A moment bootstrap for the Hubbard model with exchange on the stacked honeycomb lattice at n = 1/4

Spin-½ electrons move on an infinite three-dimensional lattice with sites A and B in each cell. Each cell's bonds, with the far end's cell offset in brackets, are of two types:
  α: A–B, B–A(1,0,0), B–A(0,1,0), with t = 1, J = 2
  β (between layers): A–A(0,0,1), B–B(0,0,1), with t = 0.25, J = 0.12
Each site has five bonds.

  H = Σ_bonds [−t T_ij + J S_i·S_j] + Σ_sites U d_i,

with T_ij = Σ_σ (c†_iσ c_jσ + h.c.), n_i = n_i↑ + n_i↓, d_i = n_i↑ n_i↓ and S_i the spin at i. Here U = 4. There are n = 1/4 electrons per site, or 1/2 per cell, and e is the ground-state energy per site. Which families of operators raise the lower bound on e most?

Bounds on e are rounded outwards (lower ones down, upper ones up). Gaps and percentages come from the rounded bounds.

For any operators O_a, the matrix ⟨O_a† O_b⟩ is positive semidefinite. The expectation values (moments) of a ground state averaged over the symmetries of H obey this. So the least energy of all symmetric moments that do, and that have the given density, is a lower bound, which a sum of squares certifies. Sites are named by position, so B100 is site B of cell (1,0,0). The equation of motion
  [c↑(A111), H] = −[c↑(B011) + c↑(B101) + c↑(B111)] − 0.25 [c↑(A110) + c↑(A112)] + 4 n↓(A111) c↑(A111) + ([S(B011) + S(B101) + S(B111)]·σ c(A111))↑ + 0.06([S(A110) + S(A112)]·σ c(A111))↑
suggests which O to try, with σ the Pauli matrices.

Positive density matrices on single bonds, kept throughout, give e ≥ −1.0812. At that optimum the amplitudes g = ⟨c†_i↑ c_j↑⟩ around a site have Σg² = 3 × 0.1029² + 2 × 0.1237² ≈ 0.062, within Pauli's limit ⟨n↑⟩(1 − ⟨n↑⟩) = 0.125 × 0.875 ≈ 0.109. Operators are taken from windows: those of radius 0 to 2, counted in bonds, around the sites A000 A001 hold 2, 10 and 30 sites. Taking as O every c_i and c†_i in the largest window gives −1.0634. That optimum has Σg² = 3 × 0.096² + 2 × 0.098² ≈ 0.047. The site is empty, spin up, spin down or doubly occupied with probabilities 0.773, 0.102, 0.102 and 0.023, for which Cauchy–Schwarz allows 0.102(√0.773 + √0.023)² ≈ 0.108. Adding b_iσ = (2n_i,−σ − 1)c_iσ gives −0.9411. With windows of radius 0, 1 and 2 this bound is −1.0812, −1.0319 and −0.9411.

Upper bounds come from trial states. Uncorrelated sites, filled at random so as to minimize just the on-site terms, have energy 0. A Hartree–Fock state with no appreciable local spins and about equal densities on all sites gives e ≤ −0.6480. Separate rods holding 8/15 of the bonds, in matrix-product states of bond dimension 50, give e ≤ −0.6174. A gap is the distance from a lower bound to −0.6480, relative to the energy 0.6480 gained over the uncorrelated sites.

Each round now tries every remaining family and keeps the best. One-site operators fill the window of radius 2, and the others that of radius 1, which has 12 bonds. Here a pair i, j is a bond; a triple i, j, k is any three connected sites; l is two bonds from i; ñ_i = n_i − 1. Adjoints and all spin components are included. The 4-site ρ is the density matrix of the sites A000 B000 A001 B001. A ground state also has ⟨[H, O]⟩ = 0, which is tried for number-conserving O of low degree whose equation needs no new moments. Trials above a size limit were skipped. Each entry is the rise of the rounded lower bound, in percent of the distance 0.2931 from −0.9411 to the upper bound, and 0 stands for anything under 0.05.
family | new moments at first | round 1 | round 2 | round 3 | round 4 | round 5 | round 6
{n_i, n_i², S_i, c†_i c_j} | 189 | 29.7 | 0 | 0 | 0 | 0 | 0
{c_i c_i, c_i c_j} | 64 | 0 | 0 | 0 | 0 | 0.1 | 0
ñ_i c_j | 114 | 25.3 | 1.3 | kept | kept | kept | kept
S_i c_j | 136 | 50.9 | kept | kept | kept | kept | kept
c†_i c_j c_j | 114 | 8.7 | 1.0 | 0.6 | kept | kept | kept
S_i S_j | 27 | 0 | 0 | 0 | 0 | 0 | 0
{c†_i b_j, b†_i b_j} | 223 | 11.6 | 0 | 0 | 0 | 0 | 0
S_i b_j | 136 | 46.3 | 1.3 | 0.5 | 0.4 | kept | kept
c†_i c_j c_k | 1257 | 19.7 | not tried | not tried | not tried | not tried | not tried
ñ_i ñ_j c_k | 797 | 6.6 | 0 | 0 | 0 | not tried | not tried
c†_i c_l | 86 | 0 | 0 | 0 | 0 | 0 | 0
4-site ρ | 275 | 7.1 | 0.4 | 0.3 | 0.4 | 0.3 | kept
⟨[H, O]⟩ = 0 | 0 | no equations | no equations | no equations | 0.2 | 0.2 | 0.2
Most of what S_i b_j offered in round 1 is also supplied by S_i c_j. Most of what {n_i, n_i², S_i, c†_i c_j} offered in round 1 is also supplied by S_i c_j.

In the ladder each row adds to those above it. The last columns are some uncertified means at one optimum. Sums and limits use their unrounded values.
added | moments | largest matrix | seconds for this solve alone | lower bound | gap | d_i | T_ij on α | S_i·S_j on α | T_ij on β | S_i·S_j on β | Σg² | its Cauchy–Schwarz limit
bonds only | 18 | 4 | <0.1 | −1.0812 | 67% | 0.027 | 0.412 | −0.147 | 0.495 | −0.060 | 0.062 | 0.107
c_i | 40 | 30 | <0.1 | −1.0634 | 64% | 0.023 | 0.385 | −0.154 | 0.392 | −0.149 | 0.047 | 0.108
b_i | 86 | 60 | 0.2 | −0.9411 | 45% | 0.017 | 0.306 | −0.163 | 0.193 | −0.101 | 0.022 | 0.109
S_i c_j | 222 | 84 | 0.5 | −0.7919 | 22% | 0.006 | 0.430 | −0.044 | 0.163 | −0.004 | 0.038 | 0.107
ñ_i c_j | 370 | 108 | 0.9 | −0.7881 | 22% | 0.007 | 0.430 | −0.044 | 0.153 | −0.004 | 0.038 | 0.107
c†_i c_j c_j | 552 | 132 | 2 | −0.7863 | 21% | 0.007 | 0.430 | −0.043 | 0.150 | −0.004 | 0.038 | 0.107
S_i b_j | 819 | 156 | 4 | −0.7851 | 21% | 0.007 | 0.431 | −0.042 | 0.149 | −0.005 | 0.038 | 0.107
4-site ρ | 1003 | 156 | 5 | −0.7843 | 21% | 0.007 | 0.431 | −0.042 | 0.148 | −0.003 | 0.038 | 0.107
⟨[H, O]⟩ = 0 | 1003 | 156 | 7 | −0.7837 | 21% | 0.007 | 0.434 | −0.042 | 0.147 | −0.004 | 0.038 | 0.108
A spin with five neighbours has Σ_j S_i·S_j ≥ −1.75. In the row 'b_i', a site holds a spin with probability 0.216, which allows −0.378, yet the sum is −0.690. The later rows respect this to 0.01.

From the bound −0.7837 after round 6, leaving out c_i costs 0.0613; S_i c_j costs 0.0142; b_i costs 0.0125; c†_i c_j c_j costs 0.0024; ñ_i c_j costs 0.0023; S_i b_j costs 0.0012; 4-site ρ costs 0.0007; ⟨[H, O]⟩ = 0 costs 0.0006.

The gap 0.1357 of the best bound splits among the terms of H by the difference of their uncertified means:
term | coefficient per site | mean in the bound | in the best trial state | part of the gap
d_i | 4 | 0.0074 | 0.0156 | 0.033
T_ij on α bonds | −1.5 | 0.4344 | 0.4171 | 0.026
S_i·S_j on α bonds | 3 | −0.0415 | −0.0163 | 0.076
T_ij on β bonds | −0.25 | 0.1471 | 0.1434 | 0.001
S_i·S_j on β bonds | 0.12 | −0.0036 | −0.0019 | 0.0002

Result: −0.7837 ≤ e ≤ −0.6480, a gap of 21%.